The transverse-field Ising model on an 8-site fragment of the square lattice, at Γ = 3

With Pauli matrices on 8 sites, H = C − Γ Σ Xᵢ and C = Σ J ZᵢZⱼ over 8 bonds:
J = 2 on 1–2, 5–6
J = 1 on 1–5, 2–6, 3–4, 4–5, 6–7, 7–8
Bound the lowest energy E₀.

Bounds are rounded outwards (lower ones down, upper ones up), and the values g(b) are rounded down before they are summed. Errors come from the printed bounds.

C is least, −10, in 2 configurations, such as {2,3,5,7} down. So −10 − 8×3 = −34 ≤ E₀ ≤ −24, the energy with every X = 1. Give each site half of its bonds' energy, of size at most ½Σ|J|. Xᵢ anticommutes with that, so E₀ ≥ −2×√(3² + 0.5²) − 2×√(3² + 1²) − 2×√(3² + 1.5²) − 2×√(3² + 2²) ≥ −26.327.

No off-diagonal element is positive, so E₀ ≥ min Hψ/ψ over configurations, for any ψ > 0 (Barta). Take ψ = r^(C/2) with r = 0.853. If flipping site i raises C by 2bᵢ, then Hψ/ψ = Σ g(bᵢ) with g(b) = −b/2 − 3×0.853ᵇ, which is at least −3.589 at b = 4, −3.362 at 3, −3.183 at 2, −3.059 at 1, −3 at 0, −3.017 at −1, −3.124 at −2, −3.334 at −3, −3.667 at −4. The worst configuration at each value of C:
C | configurations | down spins of the worst | Hψ/ψ
−10 | 2 | {2,3,5,7} | 2g(4) + 2g(3) + 2g(2) + 2g(1) ≥ −26.386
−8 | 8 | {1,4,6} | 2g(4) + 2g(3) + g(2) + g(1) + g(0) + g(−1) ≥ −26.161
−6 | 14 | {1,3,4,6} | 2g(4) + 2g(3) + 2g(0) + 2g(−1) ≥ −25.936
−4 | 24 | {2,5} | g(4) + 2g(3) + g(2) + g(0) + 2g(−1) + g(−2) ≥ −25.654
−2 | 48 | {2,3,7} | g(3) + g(2) + 3g(1) + 2g(0) + g(−4) ≥ −25.389
0 | 64 | {1,4} | g(3) + g(2) + 2g(1) + g(0) + g(−1) + g(−2) + g(−4) ≥ −25.471
2 | 48 | {1,3} | g(3) + 2g(1) + g(0) + g(−1) + 2g(−2) + g(−4) ≥ −25.412
4 | 24 | {3,7} | g(2) + 2g(1) + g(0) + g(−2) + 2g(−3) + g(−4) ≥ −25.76
6 | 14 | {1,2,4,5,6,7} | 2g(1) + 2g(0) + 2g(−3) + 2g(−4) ≥ −26.12
8 | 8 | {3} | g(1) + g(0) + g(−1) + g(−2) + 2g(−3) + 2g(−4) ≥ −26.202
10 | 2 | {} | 2g(−1) + 2g(−2) + 2g(−3) + 2g(−4) ≥ −26.284
So Barta's bound is E₀ ≥ −26.386.

The eigenvector certifies −25.22247 ≤ E₀ ≤ −25.22246. It has mean X ≈ 0.94, and weight ≈ 0.043 on the 2 minima of C. Optimized Barta and Rayleigh bounds, with sizes counted after symmetry, and errors from that upper end relative to the 1.22246 that it gains below −24:
  log ψ ∝ C (1 parameter): −26.356 (93%) and −25.196 (2.2%)
  a weight per bond (5 parameters): −26.243 (83%) and −25.198 (2.0%)
  + ZᵢZⱼ at distance 2 (9 parameters): −25.419 (16%) and −25.22155 (0.074%)
  + all ZᵢZⱼ (16 parameters): −25.293 (5.8%) and −25.22227 (0.016%)
  + any function of each bᵢ (17 parameters): −25.260 (3.1%) and −25.22237 (<0.01%)
Minimizing ⟨H⟩ subject only to ⟨O†O⟩ ≥ 0 needs no enumeration. It gives −25.268 (3.7%; 52 moments) with O spanned by 1 and single Paulis, −25.268 (3.7%; 86 moments) with bond ZZ too and −25.22292 (0.038%; 377 moments, 0.1 s) with all bond strings.

The two simple lower bounds at other fields, each retuned:
Γ | anticommutation ≥ | r | Barta ≥ | E₀ ≤
0.25 | −10.26 | 0.47 | −10.43 | −10.13
1 | −13.15 | 0.677 | −13.33 | −12.11
10 | −80.75 | 0.9514 | −80.76 | −80.35